7 repelling beads joined by 7 springs

Classical beads a to g move in three dimensions. Each of the springs ab, bc, bf, bg, cd, de, ef has the energy r²/2, and each of the 21 pairs of beads adds 1/r³, r being their distance. Springs can cross. Enclose the lowest energy E₀.

Bounds are rounded outwards (lower ones down, upper ones up), the best c down, and energies in other dimensions up. Gaps come from the printed bounds.

For any w > 0, 1/r³ ≥ m(w) − wr²/2 with m = (5/2)(w/3)^(3/5), and equality at w = 3/r⁵. Giving each pair a weight w leaves Σ m(w) plus a quadratic form in the positions, with the matrix Ω = L − L(w), where L is the springs' graph Laplacian and L(w) that of the weights. So Ω ⪰ 0 proves E₀ ≥ Σ m(w).

Equal weights. The degrees are 1, 4, 2, 2, 2, 2, 1, and det(λ − L) = λ(λ − 1)(λ² − 5λ + 5)(λ³ − 8λ² + 16λ − 7). Its lowest nonzero root, 0.6086, must cover the eigenvalue 7w of L(w), so w = 0.08694 (rounded down) and E₀ ≥ 6.27.

Paths. There are 7, 10, 4 pairs at graph distances D = 1, 2, 3. Try w = c/D⁵. By Cauchy–Schwarz a pair's r² is at most D times the sum of r² along a shortest path, so it loads each spring there by c/D⁴, shared equally among such paths. The loads, divided by c, are
bc bf: 1 + 4/16 + 2/81 = 1.2747
ab bg: 1 + 3/16 + 2/81 = 1.2122
cd ef: 1 + 2/16 + 2/81 = 1.1497
de: 1 + 2/16 = 1.125
Loads up to 1 keep Ω ⪰ 0, so c ≈ 0.7845. The unrounded c gives m ≈ 1.1180, 0.1397, 0.0414 and E₀ ≥ 9.38. Testing Ω directly allows c = 0.8533, for 9.87.

Free weights. E is convex in the Gram matrix of the beads, so its minimum in 6 dimensions is easy to find, and its unrounded distances give the best w, here rounded down.
pairs | D | r | w | m
ab bg | 1 | 1.327 | 0.728 | 1.06892
bc bf | 1 | 1.360 | 0.644 | 0.99311
cd ef | 1 | 1.304 | 0.796 | 1.12776
de | 1 | 1.298 | 0.813 | 1.14215
ac af cg fg | 2 | 2.269 | 0.0498 | 0.21380
ag | 2 | 2.076 | 0.0777 | 0.27920
bd be | 2 | 2.282 | 0.0484 | 0.21017
ce df | 2 | 2.068 | 0.0793 | 0.28264
cf | 2 | 1.985 | 0.0974 | 0.31974
ad ae dg eg | 3 | 3.254 | 0.00822 | 0.07254
Ω has the diagonal 0.078, 1.159, 0.284, 0.247, 0.247, 0.284, 0.078, and exact elimination finds only the positive pivots 0.08, 0.214, 0.1, 0.003, 0.003, 0.0005. So E₀ ≥ 10.2516. Weights of 14 digits (<0.01 s) give 10.256212, and with the best of 150 descents in 3D,
10.256212 ≤ E₀ ≤ 10.256213.

Relative to the upper bound, the gap is 39% with equal weights, 8.5% with paths, 3.8% with the best c and under 0.0001% with free weights. The relaxed optimum spans 3 dimensions (numerically), with Σx² = 9.67, 2.81, 2.16 along its principal axes. The best energies found in 1D (16.2413) and in 2D (10.3460) obey the same bound.